The best order of 5 unequal line charges on a ring

5 classical particles move on a circle of radius 1: 2 of kind A (charge q = 3), 2 of kind B (charge q = 4) and 1 of kind C (charge q = 6). A pair at chord distance r adds −qq′ ln r. Find the order in the ground state, and enclose its energy E₀.

Bounds, including the cost of other orders, are rounded outwards (lower ones down, upper ones up), and the closest rival's energy down and its slack up. Percentages come from the printed bounds.

Clusters first. Each pair is best off diametrically opposite, which gives AA 1 × (−6.2383), AB 4 × (−8.3178), AC 2 × (−12.4766), BB 1 × (−11.0904), BC 2 × (−16.6355). So E₀ ≥ −108.83. The sum of a triple's three such pair energies has the minimum (certified as below) AAB −18.201 (×2), AAC −25.265 (×1), ABB −22.065 (×2), ABC −30.180 (×4), BBC −35.436 (×1). Each pair lies in 3 triples, and dividing the total by 3 gives E₀ ≥ −87.32. The 5 clusters of 4, divided by 3, give −74.04.

In a fixed cyclic order a pair's angle θ stays between 0 and 2π, and with r = 2 sin(θ/2) its energy has a second derivative of at least (1/4)qq′. Under shifts δ with Σqδ = 0, the pairs' Taylor terms ½ × (1/4)qq′(δ − δ′)² add up to (5/2)Σqδ², as Σq = 20. So trial angles with net torques G (per radian) bound their whole order by E ≥ E_trial − Σ (1/10)G²/q. Take ABBAC at 0, 65, 137, 202, 281 degrees. For each later particle, a row gives the distance, the pair energy and the torque on that particle, each calculated from the angles.
A₁ | 1.075, −0.863373, 9.418 | 1.861, −7.452305, 2.363 | 1.963, −6.071431, −0.875 | 1.272, −4.332842, −10.918
B₂ | 1.176, −2.588057, 11.011 | 1.861, −7.452305, 2.363 | 1.902, −15.431169, −3.899
B₃ | 1.075, −0.863373, 9.418 | 1.902, −15.431169, 3.899
A₄ | 1.272, −4.332842, 10.918
particle | G | slack
A₁ | 0.012 | 4.8×10⁻⁶
B₂ | −0.057 | 8.1×10⁻⁵
B₃ | 0.057 | 8.1×10⁻⁵
A₄ | −0.012 | 4.8×10⁻⁶
C₅ | 0 | 0
The rows' pair energies sum to −18.719951 − 25.471531 − 16.294542 − 4.332842. The minimum for ABBAC is therefore in [−64.81904, −64.81886].

trial for ABBAC | lower | upper | gap/(Σ_pairs qq′)
equal spacing | −65.29 | −64.37 | 0.59%
equilibrium rounded to 5° | −64.834 | −64.799 | 0.022%
equilibrium rounded to 1° | −64.81904 | −64.81886 | 0.00011%
equilibrium rounded to 0.1° | −64.818952 | −64.818934 | 1.1×10⁻⁵%
Here Σ_pairs qq′ = 157. Measured from the final upper bound, the cluster bounds leave 28%, 14% and 5.9%.

The closest rival, ABABC, taken at 0, 65, 129, 194, 281, has the torques 0.09, −0.101, 0.086, −0.148, 0.072, so it can't go below its energy less its slack, −64.7891 − 0.0015 = −64.7906. Certifying all 4 orders (up to rotation and reflection) at their equilibria, in interval arithmetic, took under 0.01 s.
rank | order | spacings, each to the nearest degree | E, at least
1 | ABBAC | 65, 72, 65, 79, 79 | −64.818943
2 | ABABC | 65, 64, 65, 87, 79 | −64.7898
3 | AABBC | 57, 64, 73, 88, 79 | −64.7774
4 | AABCB | 56, 64, 87, 87, 64 | −64.7468
The first equilibrium's energy is at most −64.818942. So −64.818943 ≤ E₀ ≤ −64.818942, and the ground state is ABBAC. Any inequivalent order costs at least 0.029 more, about 0.018% of Σ_pairs qq′.